Spin-polarized electrons in the n = 1 Landau level at ν = 1/3 with Rytova–Keldysh repulsion: bounds in the thermodynamic limit

Spin-polarized electrons are restricted to the n = 1 Landau level of the infinite plane, at filling ν = 1/3. In units of the magnetic length ℓ and e²/ℓ, the potential's Fourier transform is 2πf(q)/q with f = 1/(1 + 5 q), the level's form factor is F(q) exp(−q²/4) with F = 1 − (1/2) q², and a uniform background cancels the q = 0 term. Bound e, the least energy per particle of a translation-invariant state.

Bounds are rounded outwards (lower ones down, upper ones up). Gaps come from the printed numbers.

A full level has the exchange energy −X, with X = ½∫ f F² exp(−q²/2) dq ≈ 0.149325 (rounded up), and uniform Hartree–Fock has e₀ = −νX ≈ −0.04978. Fourier components b_G of the local filling add Σ b_G² U(G)/(2ν), where U is the direct minus the exchange potential. These periodic states (the crystals are triangular), averaged over translations, bound e from above. Each shows its first shells with |b_G| > 0.002, with U at the unrounded G, and r collects the other shells and the rounding.
Stripes of wave number 1.1, G ≈ 1.10, 2.20, 4.40: e₀ + (3/2)·[2·0.276²·(−0.253) + 2·0.138²·(−0.231) + 2·0.069²·(−0.169) + r] ≤ −0.125, with r ≈ −0.0015.
Electron crystal, G ≈ 1.56, 2.69, 3.11: e₀ + (3/2)·[6·0.182²·(−0.250) + 6·0.055²·(−0.220) + 6·0.029²·(−0.209) + r] ≤ −0.13208, with r ≈ −0.000139.
Two-electron bubbles, G ≈ 1.10, 1.90, 2.20: e₀ + (3/2)·[6·0.172²·(−0.253) + 6·0.013²·(−0.239) + 6·0.021²·(−0.231) + r] ≤ −0.13102, with r ≈ −0.0084.
Three-electron bubbles, G ≈ 0.90, 1.56, 1.80: e₀ + (3/2)·[6·0.170²·(−0.224) + 6·0.006²·(−0.250) + 6·0.027²·(−0.242) + r] ≤ −0.123, with r ≈ −0.009.

The pair projector on relative angular momentum m has the Fourier transform 4π L_m(q²) exp(−q²/2), with Laguerre's L_m. A positive-definite interaction costs at least its Hartree energy less its self-energy, which for that projector is ν − (−1)^m per particle. Pairs with even m don't occur, so their energies can be changed freely, and the others can be lowered. So add any pair energies w_m with w_m ≤ 0 for odd m and P(q) = f F² + 2q Σ w_m L_m(q²) ≥ 0 for q ≥ 0. Then e ≥ −X − (2/3) Σ_even w_m + (4/3) Σ_odd w_m.
With w₀, …, w₄ = −0.007, 0, −0.007, −0.002, 0, Σ w_m L_m(x) = −0.016 + 0.02 x − 0.013 x²/2! + 0.002 x³/3!, at x = q². An exact root count shows P ≥ 0, with local minima of 0.0014 at q ≈ 1.48 and 0.015 at q ≈ 2.65. So e ≥ −0.149325 + (−2/3)·(−0.014) + (4/3)·(−0.002) ≥ −0.14266.

The table gives nearly the best such bound, with w_m to six places, as more m are used, so its rows are separate certificates that can beat the more coarsely rounded working above. It also describes the dual optimum (uncertified): the rings where P = 0, which carry all its structure factor, and its pairs per particle in each channel, which would be 2/3 without correlations.
m ≤ | e ≥ | gap | first rings, q | pairs, m = 1, 3, … | time
0 | −0.14933 | 21% | – | – | 50 ms
2 | −0.14933 | 21% | – | – | 0.1 s
4 | −0.14200 | 12% | 1.46, 2.94 | 0.18, 0 | 0.2 s
6 | −0.14171 | 12% | 1.51, 2.83, 3.70 | 0.09, 0, 2.08 | 0.3 s
8 | −0.14171 | 12% | 1.51, 2.83, 3.70 | 0.09, 0, 2.09, 2.00 | 0.3 s
12 | −0.14167 | 12% | 1.52, 2.74, 3.39 | 0.08, 0, 2.30, 1.07 | 0.2 s
20 | −0.14167 | 12% | 1.52, 2.53, 3.06 | 0.08, 0, 2.37, 0.87 | 0.6 s
32 | −0.14167 | 12% | 1.52, 2.52, 3.04 | 0.08, 0, 2.37, 0.87 | 1 s
So −0.14167 ≤ e ≤ −0.13208, with the lower bound from the row m ≤ 12, whose own certificate isn't printed. Gaps are shares of e₀ − (−0.13208) = 0.0823, and include the trial state's error.

Other fillings, with m ≤ 20:
ν | e ≥ | e ≤ | best state tried
1/6 | −0.13288 | −0.12745 | electron crystal
1/4 | −0.13944 | −0.13121 | electron crystal
2/5 | −0.14286 | −0.13356 | two-electron bubbles
1/2 | −0.14446 | −0.13549 | two-electron bubbles